A Delsarte–Yudin test of the tensor product of simplices with 3, 3 and 4 vertices as a ground state of 1/r on S¹¹

N = 36 classical particles lie on the unit sphere in ℝ¹², and r is the chord between two. The energy E sums 1/r over all 630 pairs, and E₀ is its minimum. The candidate is the tensor products of unit vectors to the vertices of regular simplices of 3, 3 and 4 points.

Bounds are rounded outwards (lower ones down, upper ones up). Unlike other decimals, differences from a bound (also as percentages) use its printed value.

Inner products multiply. Changing a factor contributes −1/2, −1/2 and −1/3 respectively, in 2, 2 and 3 ways.

With t = x·y = 1 − r²/2, a pair has f(t) = 1/(2 − 2t)^(1/2). The zonal polynomials of S¹¹ are P₁ = t, P₂ = (12t² − 1)/11, P₃ = (14t³ − 3t)/11, P₄ = (224t⁴ − 84t² + 3)/143, … Decimals are calculated from unrounded values, and then rounded.
t | partners n | f | P₂ | P₃ | P₄
−1/2 | 4 | 0.5773503 | 2/11 | −1/44 | −4/143
−1/3 | 3 | 0.6123724 | 1/33 | 13/297 | −289/11583
−1/12 | 12 | 0.6793662 | −1/12 | 19/864 | 11/648
1/6 | 12 | 0.7745967 | −2/33 | −47/1188 | 68/11583
1/4 | 4 | 0.8164966 | −1/44 | −17/352 | −1/104
So E/N = ½ Σ n f = 12.43003. The candidate's structure factors S_k = 1 + Σ n P_k are S₁ = 0, S₂ = 0, S₃ = 7/11, S₄ = 150/143, so it's a 2-design. Any configuration's S_k are sums of squares, and for h = Σ c_k P_k,
2E/N = 36c₀ − h(1) + Σ n (f − h) + Σ_(k≥1) c_k S_k.
A bound needs h ≤ f and c₁, c₂, … ≥ 0.

In an ideal 3-design, the 35 partners would have Σt = −1, Σt² = 2, Σt³ = −1. Gauss quadrature puts them at the roots of 23t² + 11t − 1, that is at −0.5564, 0.0781, with weights 5.89, 29.11. Let h touch f nearby. The divided differences of f at −5/9, −5/9, 1/10, 1/10 are
order 0: 0.5669467, 0.5669467, 0.745356, 0.745356
order 1: 0.1822329, 0.2721498, 0.4140867
order 2: 0.1371613, 0.2165139
order 3: 0.1210463
Newton's products expand as
t + 5/9 = 5/9 + P₁
(t + 5/9)² = 127/324 + (10/9) P₁ + (11/12) P₂
(t + 5/9)²(t − 1/10) = 173/3240 + (467/1134) P₁ + (1001/1080) P₂ + (11/14) P₃
So h = 0.7284143 + 0.3844832 P₁ + 0.2379232 P₂ + 0.09510782 P₃. The slack f − h = (t + 5/9)²(t − 1/10)² f⁽⁴⁾(ξ)/24 is nonnegative, like every derivative of f. Hence E₀/N ≥ (36c₀ − h(1))/2 ≈ (36 × 0.7284143 − 1.445929)/2, and
12.3884 ≤ E₀/N ≤ 12.4301.

These bounds differ by 0.0417, which is 10% of the 0.417 saved over random positions. Of the slack, 0.4% comes from t = −1/2, 2.7% from t = −1/3, 10.5% from t = −1/12, 4.1% from t = 1/6, 9.4% from t = 1/4 and 72.9% from S₃. The candidate is not a ground state: numerical descent reaches a verified E/N ≤ 12.4000, which is below the candidate's E/N by 0.0300, or 72% of the gap. So 12.3884 ≤ E₀/N ≤ 12.4000.

Lower degrees give 12.20 (degree 1, contacts at −0.029) and 12.345 (degree 2, contacts at −1, 0.029).